Rydberg blockade on a 24-site patch of the honeycomb lattice, at detuning Δ = 0

24 atoms sit on a triangular grid of spacing 1 (dots are empty):
   .   .   .   1   .
 .   .   2   3   .   .
   .   4   .   5   6
 7   .   8   9   .  10
  11  12   .  13  14
15   .  16  17   .  18
   .  19   .  20  21
 .   .  22  23   .   .
   .   .   .  24   .
A radius of 2.3 blockades 95 pairs. No such pair may be doubly excited. In units of half the Rabi frequency, H = −Σ σˣᵢ − Δk on the allowed configurations, where k counts excited atoms and Δ = 0. Bound the lowest energy E₀.

Bounds, including those on Hψ/ψ, ⟨k⟩ and the cliques' levels, are rounded outwards (lower ones down, upper ones up). Widths come from the printed bounds.

Keeping the blockade only inside the cliques {1,6}, {2,3,4,5,8,9}, {7,11,12,15}, {10,13,14,18}, {16,17,19,20,22,23}, {21,24} enlarges the space, which can only lower the energy. Each clique is then a superatom whose drive grows as √size, with lowest level −√6 > −2.45, −√4 = −2 and −√2 > −1.415, so E₀ ≥ −2×2.45 − 2×2 − 2×1.415 = −11.73.

Off-diagonal elements are ≤ 0, so E₀ ≥ min Hψ/ψ for any ψ > 0 (Barta). The N(k) configurations with k excitations leave at most F(k) atoms free to be excited. Take ψ = 0.5ᵏ. Then Hψ/ψ (last column) is lowest for an excited set that leaves the most free:
k | N | such a set | its free atoms | F | −k/0.5 − 0.5F ≥
0 | 1 | {} | {1…24} | 24 | −12
1 | 24 | {1} | {4,7…24} | 19 | −11.5
2 | 181 | {1,10} | {4,7,8,11,12,15,16,17,19…24} | 14 | −11
3 | 522 | {1,4,15} | {10,13,14,17,18,20…24} | 10 | −11
4 | 546 | {1,4,10,15} | {17,20…24} | 6 | −11
5 | 156 | {1,10,15,21,22} | {4,8} | 2 | −11
6 | 6 | {1,4,10,15,17,24} | {} | 0 | −12
So this ψ gives E₀ ≥ −12.00. From above, ψ = 0.4ᵏ weights the rows by N×0.16ᵏ ≈ 1, 3.84, 4.63, 2.14, 0.358, 0.0164, 0.000101. The unrounded weights give ⟨k⟩ ≥ 1.754, so E₀ ≤ −(2/0.4)⟨k⟩ ≤ −8.77.

Now let ψ be any function of k. Barta gives E₀ ≥ −11.09 if every ratio r(k) = ψ(k+1)/ψ(k) has F(k)r(k) ≤ 11.09 − k/r(k−1). Rounding each down:
  r(0) = 11.09/24 → 0.462083
  r(1) = (11.09 − 1/0.462083)/19 → 0.469783
  r(2) = (11.09 − 2/0.469783)/14 → 0.488051
  r(3) = (11.09 − 3/0.488051)/10 → 0.49431
  r(4) = (11.09 − 4/0.49431)/6 → 0.499652
  r(5) = (11.09 − 5/0.499652)/2 → 0.541517
and finally 11.09 − 6/0.541517 ≈ 0.010 ≥ 0. This is a tridiagonal eigenproblem with squared off-diagonals (k+1)F(k) = 24, 38, 42, 40, 30, 12. Rayleigh's upper bound replaces F(k) by its mean (k+1)N(k+1)/N(k), giving 24, 2²×181/24 ≈ 30.2, 3²×522/181 ≈ 26.0, 4²×546/522 ≈ 16.7, 5²×156/546 ≈ 7.14, 6²×6/156 ≈ 1.38.

Or each excited atom brings its own factor:
atoms | neighbours | factor | true occupation ≈
1, 24 | 1: {2,3,5,6} | 0.72 | 0.19
7, 15 | 7: {4,8,11,12,15} | 0.62 | 0.14
2, 22 | 2: {1,3,4,5,8,9} | 0.49 | 0.11
10, 18 | 10: {5,6,9,13,14,18} | 0.61 | 0.14
3, 23 | 3: {1,2,4,5,6,8,9} | 0.42 | 0.07
6, 21 | 6: {1,3,5,9,10,13,14} | 0.49 | 0.09
11 | 11: {4,7,8,12,15,16,19} | 0.35 | 0.06
4, 19 | 4: {2,3,5,7,8,9,11,12} | 0.44 | 0.08
14 | 14: {5,6,9,10,13,17,18,20,21} | 0.3 | 0.06
5, 20 | 5: {1,2,3,4,6,8,9,10,13,14} | 0.25 | 0.03
12 | 12: {4,7,8,9,11,13,15,16,17,19} | 0.35 | 0.04
8, 16 | 8: {2,3,4,5,7,9,11,12,13,16,17} | 0.44 | 0.05
9, 17 | 9: {2…6,8,10,12,13,14,16,17} | 0.38 | 0.04
13 | 13: {5,6,8,9,10,12,14,16,17,18,20,21} | 0.3 | 0.03
Of the 1436 configurations, none is worse than the first of these three:
  {2,6,12,21,22} excited, none free: −4/0.49 − 1/0.35 ≥ −11.021
  {2,6,11,21,22} excited, none free: −4/0.49 − 1/0.35 ≥ −11.021
  none excited, all free: −2×0.72 − 4×0.49 − 2×0.42 − 4×0.44 − 2×0.25 − 2×0.62 − 2×0.38 − 2×0.61 − 2×0.35 − 2×0.3 ≥ −11.020
So E₀ ≥ −11.021, against −12.00 with one factor.

Barta's and Rayleigh's bounds, each optimized separately, with parameters counted after symmetry and widths relative to the 9.058 that driving provably gains:
  ψ(k), from the two tridiagonal eigenvalues (6 parameters): [−11.0900, −8.8145], 25%
  a factor per excited atom (14 parameters): [−10.9912, −9.0089], 22%
  × a function of k (19 parameters, 0.1 s): [−9.9958, −9.0225], 11%
  × a factor per free atom (33 parameters, 0.3 s): [−9.2215, −9.0561], 1.8%
  × pair factors at distance 2 in the blockade graph (81 parameters, 0.9 s): [−9.1514, −9.0568], 1.0%
  eigenvector (all 1436 configurations): [−9.0581, −9.0580]

Eigenvectors also give E₀ ≥ −8.5715 at Δ = −0.25 and −9.5868 at 0.25. By concavity in Δ, the ground state's ⟨k⟩ lies between 4(9.058 − 8.5715) = 1.946 and 4(9.5868 − 9.058) = 2.1152.